Is the CCSD density matrix that of any state? SiCl₂ with Si–Cl1 at 3 Å, (6e, 6o)

The model geometry is C2v, with these bond lengths in Å: each Si–Cl 2.09. Angle: Cl1–Si–Cl2 101°. From there Si–Cl1 is set to 3 Å, the pieces moving rigidly. H is the Coulomb Hamiltonian of 6 electrons in the 6 natural orbitals of a ¹A′ CASSCF/cc-pVDZ solution, with 21 inner orbitals (16 a′, 5 a″) kept full. This finite model is defined by its integrals in double precision, and its lower bounds say nothing about the continuum.

Orbitals (Cs labels; main atomic weights):
1 (a′): σ(Si–Cl2); Cl2 3p 74%, Si 3p 12%
2 (a′): σ(Si–Cl1); Si 3s 50%, Cl1 3p 33%
3 (a′): σ*(Si–Cl1); Cl1 3p 42%, Si 3s 28%
4 (a′): σ*(Si–Cl1); Si 3p 66%, Cl1 3p 23%
5 (a″): Si 3pπ
6 (a′): σ*(Si–Cl2); Si 3p 45%, Cl2 3p 20%, non-valence 25%

The determinant Φ with occupations |222000⟩ lies at −1207.9268 hartree. E is H's lowest singlet eigenvalue, in millihartree (mEh) from there, and −E will be called the correlation energy. Which positivity conditions do the CCSD moments break, and does that take the CCSD energy below E?

Energy bounds are rounded outwards (lower ones down, upper ones up), and the Hartree–Fock, MP2, CCSD and CCSD(T) energies towards E. The bounds' gaps, and the percentages that follow, come from the printed numbers.

⟨H⟩ is linear in the one- and two-electron density matrices (the moments), so its minimum under conditions that every state obeys is a lower bound, here certified in interval arithmetic. The minimizing moments are called the optimum. With annihilators a, occupations n = a†a and their total N, ⟨B†B⟩ ≥ 0 for any linear combination B of monomials aa (D), a†a† (Q) or a†a (G). For aaa (T1) or a†aa (T2), the three-electron terms cancel in ⟨B†B + BB†⟩ ≥ 0. The moments are spin-invariant, and obey the sum rules ⟨X(N − 6)⟩ = ⟨XS_z⟩ = 0 for X = 1 or a†a.

Full CI (100 ¹A′ functions) gives a state Ψ with the leading weights |222000⟩ 0.923, |220200⟩ 0.020, |211020⟩ 0.015, |220020⟩ 0.010, |202200⟩ 0.0086, |211200⟩ 0.0084. Ψ proves E ≤ −52.316 and is numerically exact, so a lower bound's gap to that is its own slack. MP2, CCSD (iterated from the CISD amplitudes) and CCSD(T) are floating-point values for the same H, on the restricted Hartree–Fock solution that Φ relaxes to. Its HOMO–LUMO gap is 0.42 hartree. In mEh from Φ, it lies at −1.566, MP2 at −31.782, CCSD at −52.035 and CCSD(T) at −52.227.

The CCSD moments are symmetrized matrix elements between its left (Λ) and right states. They obey the sum rules and give its energy, but since the two states differ, squares need not be positive. Like the optima, they are uncertified. In this selection, n with no arrow counts both spins, and S is an orbital's spin.
rounded mean of | Ψ | CCSD | DQG+T1+T2 | DQG
n₁ | 1.985 | 1.985 | 1.985 | 1.982
n₂ | 1.945 | 1.945 | 1.945 | 1.938
n₃ | 1.913 | 1.915 | 1.913 | 1.903
n₄ | 0.078 | 0.077 | 0.078 | 0.082
n₅ | 0.063 | 0.062 | 0.063 | 0.075
n₆ | 0.017 | 0.016 | 0.017 | 0.019
a†₄↑a†₄↓a₃↓a₃↑ | −0.138 | −0.138 | −0.138 | −0.137
a†₅↑a†₅↓a₃↓a₃↑ | −0.101 | −0.098 | −0.101 | −0.110
a†₄↑a†₄↓a₂↓a₂↑ | −0.093 | −0.092 | −0.093 | −0.106
S₂·S₃ | −0.018 | −0.018 | −0.018 | −0.014

An eigenvalue is the least value of a condition's mean square over B with coefficients of norm 1. For the CCSD moments:
condition | eigenvalue | its operator B
D | −0.00020 | 0.85 a₅↓a₅↑ − 0.49 a₄↓a₄↑ − 0.11 a₃↓a₂↑ + 0.11 a₃↑a₂↓ + …
Q | −0.00018 | 0.64 a†₂↑a†₃↓ − 0.64 a†₂↓a†₃↑ + 0.22 a†₂↑a†₂↓ + 0.17 a†₃↑a†₃↓ + 0.17 a†₁↑a†₁↓ + …
G | −0.00011 | 0.60 a†₂↑a₄↑ + 0.60 a†₂↓a₄↓ + 0.35 a†₁↑a₆↑ + 0.35 a†₁↓a₆↓ + 0.10 a†₃↑a₆↑ + …
T1 | −0.00002 | 0.48 a₆↑a₄↑a₂↓ − 0.43 a₆↑a₄↓a₂↑ + 0.42 a₆↑a₄↑a₃↓ − 0.39 a₆↑a₁↓a₁↑ − 0.37 a₆↑a₄↓a₃↑ + …
T2 | −0.00049 | 0.39 n₅↑a₃↑ + 0.39 n₅↓a₃↑ − 0.34 a†₃↓a₂↓a₂↑ + 0.33 n₄↓a₃↑ + 0.31 n₄↑a₃↑ + …

CCSD violates D, for example on orbitals 4 [σ*(Si–Cl1)] and 5 [Si 3pπ]. For B = a₅↑a₄↑, B†B = n₄↑n₅↑ has the mean 0.001137 in Ψ, but −0.000014 in CCSD.

CCSD violates Q, for example on orbitals 2 [σ(Si–Cl1)] and 3 [σ*(Si–Cl1)]. For B = a†₂↑a†₃↑, B†B = (1−n₂↑)(1−n₃↑) = 1 − n₂↑ − n₃↑ + n₂↑n₃↑ has the mean 0.001170 in Ψ, but −0.000012 in CCSD.

CCSD violates G, for example on orbitals 2 [σ(Si–Cl1)], 3 [σ*(Si–Cl1)] and 5 [Si 3pπ]. Take B₁ = a†₅↓a₂↓, B₂ = a†₅↓a₃↓ and B₃ = a†₂↑a₅↑.
rounded mean of | Ψ | CCSD
B₁†B₁ = n₂↓(1−n₅↓) = n₂↓ − n₂↓n₅↓ | 0.95447 | 0.95507
B₂†B₂ = n₃↓(1−n₅↓) = n₃↓ − n₃↓n₅↓ | 0.94359 | 0.94416
B₃†B₃ = (1−n₂↑)n₅↑ = n₅↑ − n₂↑n₅↑ | 0.01379 | 0.01331
B₁†B₂ = (1 − n₅↓)a†₂↓a₃↓ | −0.01492 | −0.01530
B₁†B₃ = a†₂↓a₅↓a†₂↑a₅↑ = a†₂↑a†₂↓a₅↓a₅↑ | −0.07358 | −0.07603
B₂†B₃ = a†₃↓a₅↓a†₂↑a₅↑ = a†₂↑a†₃↓a₅↓a₅↑ | 0.08538 | 0.08420
For B = 5B₁ − 6B₂ + 66B₃, the last column gives ⟨B†B⟩ = 25×0.95507 + 36×0.94416 + 4356×0.01331 + 60×0.01530 − 660×0.07603 − 792×0.08420 = −0.10333, against 2.61167 in Ψ.

The lower bounds L are:
conditions | L | gap over −E | seconds
DQ | −87.661 | 68% | 0.06
DQG | −55.635 | 6.3% | 0.09
DQG+T1 | −53.014 | 1.3% | 0.2
DQG+T1+T2 | −52.345 | 0.055% | 0.8
Each comes with an identity ⟨H⟩ − L = a sum of squares, which holds for any moments that obey the sum rules. Split by condition, the certificates found give, in mEh:
certificate | moments | D | Q | G | T1 | T2 | rounding | ⟨H⟩ − L
DQ | Ψ | 13.893 | 21.452 | – | – | – | 0.000 | 35.345
DQ | CCSD | 13.824 | 21.803 | – | – | – | −0.001 | 35.626
DQG | Ψ | 0.474 | 0.935 | 1.910 | – | – | 0.000 | 3.319
DQG | CCSD | 0.495 | 1.127 | 1.978 | – | – | 0.000 | 3.600
DQG+T1 | Ψ | 0.026 | 0.101 | 0.227 | 0.344 | – | 0.000 | 0.698
DQG+T1 | CCSD | 0.044 | 0.197 | 0.362 | 0.376 | – | 0.000 | 0.979
DQG+T1+T2 | Ψ | 0.002 | 0.000 | 0.003 | 0.000 | 0.023 | 0.001 | 0.029
DQG+T1+T2 | CCSD | 0.030 | 0.014 | 0.010 | 0.000 | 0.256 | 0.000 | 0.310

CCSD is at least 0.281 mEh above E (about 0.54% of −E), although no state has its moments. CCSD(T) is at least 0.089 mEh above E (about 0.17% of −E). MP2 is at least 20.534 mEh above E (about 39% of −E).